Bounding H² instead of H: the transverse-field Ising model on an open chain of four sites

Each site has a spin ½ with Pauli matrices X, Y, Z, and a string is a product of these. Enclose the lowest eigenvalue E₀ of
  (a) H = Z₁Z₂ + Z₂Z₃ + 3Z₃Z₄ − X₁ − 2X₂ − X₃ − 2X₄
  (b) H = 3Z₁Z₂ + 3Z₂Z₃ + 3Z₃Z₄ − 2X₁ − 2X₂ − 2X₃ − 2X₄

Bounds are rounded outwards (lower ones down, upper ones up). Percentages come from the rounded numbers as printed.

(a) A sum Σ aP of mutually anticommuting strings squares to Σ a², so it is at least −√(Σ a²). Splitting the terms into such groups,
  −2X₂ + Z₁Z₂ ≥ −√(4 + 1) = −√5
  −X₃ + Z₂Z₃ ≥ −√(1 + 1) = −√2
  −2X₄ + 3Z₃Z₄ ≥ −√(4 + 9) = −√13
  −X₁ ≥ −1
and E₀ ≥ −1 − √2 − √5 − √13 ≥ −8.2559.

In H², only commuting pairs leave cross terms:
  2(Z₁Z₂)(Z₂Z₃) = 2Z₁Z₃
  2(Z₁Z₂)(3Z₃Z₄) = 6Z₁Z₂Z₃Z₄
  2(Z₁Z₂)(−X₃) = −2Z₁Z₂X₃
  2(Z₁Z₂)(−2X₄) = −4Z₁Z₂X₄
  2(Z₂Z₃)(3Z₃Z₄) = 6Z₂Z₄
  2(Z₂Z₃)(−X₁) = −2X₁Z₂Z₃
  2(Z₂Z₃)(−2X₄) = −4Z₂Z₃X₄
  2(3Z₃Z₄)(−X₁) = −6X₁Z₃Z₄
  2(3Z₃Z₄)(−2X₂) = −12X₂Z₃Z₄
  2(−X₁)(−2X₂) = 4X₁X₂
  2(−X₁)(−X₃) = 2X₁X₃
  2(−X₁)(−2X₄) = 4X₁X₄
  2(−2X₂)(−X₃) = 4X₂X₃
  2(−2X₂)(−2X₄) = 8X₂X₄
  2(−X₃)(−2X₄) = 4X₃X₄
So H² = 21 + 2Z₁Z₃ + 6Z₁Z₂Z₃Z₄ − 2Z₁Z₂X₃ − 4Z₁Z₂X₄ + 6Z₂Z₄ − 2X₁Z₂Z₃ − 4Z₂Z₃X₄ − 6X₁Z₃Z₄ − 12X₂Z₃Z₄ + 4X₁X₂ + 2X₁X₃ + 4X₁X₄ + 4X₂X₃ + 8X₂X₄ + 4X₃X₄.

Grouping again,
  4X₂X₃ − 2Z₁Z₂X₃ + 2Z₁Z₃ ≤ √(16 + 4 + 4) = 2√6
  −2X₁Z₂Z₃ + 8X₂X₄ − 12X₂Z₃Z₄ ≤ √(4 + 64 + 144) = 2√53
  4X₁X₄ − 4Z₁Z₂X₄ + 6Z₂Z₄ ≤ √(16 + 16 + 36) = 2√17
  −4Z₂Z₃X₄ − 6X₁Z₃Z₄ + 6Z₁Z₂Z₃Z₄ ≤ √(16 + 36 + 36) = 2√22
  4X₁X₂ + 2X₁X₃ + 4X₃X₄ ≤ 10 (term by term)
Thus H² ≤ 31 + 2√6 + 2√17 + 2√22 + 2√53 and E₀ ≥ −8.2515.

For an upper bound, start from the state with X₁ = X₂ = X₃ = X₄ = 1. With c = cos θ and s = sin θ, U = exp(iθG/2) has U†PU = cP + i·sPG if P anticommutes with G. Apply U in turn for
  G = Y₃Z₄, c₁ = 21/29, s₁ = −20/29
  G = Y₂Z₃, c₂ = 12/13, s₂ = −5/13
  G = Y₁Z₂, c₃ = 12/13, s₃ = −5/13
Only products of the fixed strings have nonzero means in the starting state, so ⟨Z₁Z₂⟩ = s₃ = −5/13, ⟨Z₂Z₃⟩ = s₂ = −5/13, ⟨Z₃Z₄⟩ = s₁ = −20/29, ⟨X₁⟩ = c₃ = 12/13, ⟨X₂⟩ = c₂c₃ = 144/169, ⟨X₃⟩ = c₁c₂ = 252/377, ⟨X₄⟩ = c₁ = 21/29. This gives ⟨H⟩ = −5/13 − 5/13 + 3·(−20/29) − 12/13 − 2·(144/169) − 252/377 − 2·(21/29) ≤ −7.5821.

Hence −8.2515 ≤ E₀ ≤ −7.5821, a gap of 8.8% of the trial energy's depth below the spectrum's mean (at 0). Numerically (uncertified) E₀ ≈ −7.6135, so the lower bound has 95% of the slack.

(b) Grouping the terms,
  −2X₂ + 3Z₁Z₂ ≥ −√(4 + 9) = −√13
  −2X₃ + 3Z₂Z₃ ≥ −√(4 + 9) = −√13
  −2X₄ + 3Z₃Z₄ ≥ −√(4 + 9) = −√13
  −2X₁ ≥ −2
and E₀ ≥ −2 − 3√13 ≥ −12.8167.

The cross terms are
  2(3Z₁Z₂)(3Z₂Z₃) = 18Z₁Z₃
  2(3Z₁Z₂)(3Z₃Z₄) = 18Z₁Z₂Z₃Z₄
  2(3Z₁Z₂)(−2X₃) = −12Z₁Z₂X₃
  2(3Z₁Z₂)(−2X₄) = −12Z₁Z₂X₄
  2(3Z₂Z₃)(3Z₃Z₄) = 18Z₂Z₄
  2(3Z₂Z₃)(−2X₁) = −12X₁Z₂Z₃
  2(3Z₂Z₃)(−2X₄) = −12Z₂Z₃X₄
  2(3Z₃Z₄)(−2X₁) = −12X₁Z₃Z₄
  2(3Z₃Z₄)(−2X₂) = −12X₂Z₃Z₄
  2(−2X₁)(−2X₂) = 8X₁X₂
  2(−2X₁)(−2X₃) = 8X₁X₃
  2(−2X₁)(−2X₄) = 8X₁X₄
  2(−2X₂)(−2X₃) = 8X₂X₃
  2(−2X₂)(−2X₄) = 8X₂X₄
  2(−2X₃)(−2X₄) = 8X₃X₄
So H² = 43 + 18Z₁Z₃ + 18Z₁Z₂Z₃Z₄ − 12Z₁Z₂X₃ − 12Z₁Z₂X₄ + 18Z₂Z₄ − 12X₁Z₂Z₃ − 12Z₂Z₃X₄ − 12X₁Z₃Z₄ − 12X₂Z₃Z₄ + 8X₁X₂ + 8X₁X₃ + 8X₁X₄ + 8X₂X₃ + 8X₂X₄ + 8X₃X₄.

Grouping again,
  8X₂X₃ + 18Z₂Z₄ − 12X₂Z₃Z₄ ≤ √(64 + 324 + 144) = 2√133
  −12Z₁Z₂X₃ + 18Z₁Z₃ + 8X₁X₄ ≤ √(144 + 324 + 64) = 2√133
  −12X₁Z₂Z₃ + 8X₂X₄ − 12Z₁Z₂X₄ ≤ √(144 + 64 + 144) = 4√22
  −12Z₂Z₃X₄ − 12X₁Z₃Z₄ + 18Z₁Z₂Z₃Z₄ ≤ √(144 + 144 + 324) = 6√17
  8X₁X₂ + 8X₁X₃ + 8X₃X₄ ≤ 24 (term by term)
Thus H² ≤ 67 + 6√17 + 4√22 + 4√133 and E₀ ≥ −12.5153.

For an upper bound, start from the state with X₁ = X₂ = X₃ = X₄ = 1. Apply U in turn for
  G = Z₂Y₃, c₁ = 4/5, s₁ = −3/5
  G = Z₃Y₄, c₂ = 4/5, s₂ = −3/5
  G = Y₁Z₂, c₃ = 4/5, s₃ = −3/5
Then ⟨Z₁Z₂⟩ = s₃ = −3/5, ⟨Z₂Z₃⟩ = s₁ = −3/5, ⟨Z₃Z₄⟩ = s₂ = −3/5, ⟨X₁⟩ = c₃ = 4/5, ⟨X₂⟩ = c₁c₃ = 16/25, ⟨X₃⟩ = c₁c₂ = 16/25, ⟨X₄⟩ = c₂ = 4/5. This gives ⟨H⟩ = 3·(−3/5) + 3·(−3/5) + 3·(−3/5) − 2·(4/5) − 2·(16/25) − 2·(16/25) − 2·(4/5) = −11.16.

Hence −12.5153 ≤ E₀ ≤ −11.16, a gap of 12% of the trial energy's depth below the spectrum's mean (at 0). Numerically E₀ ≈ −11.3660, so the lower bound has 85% of the slack.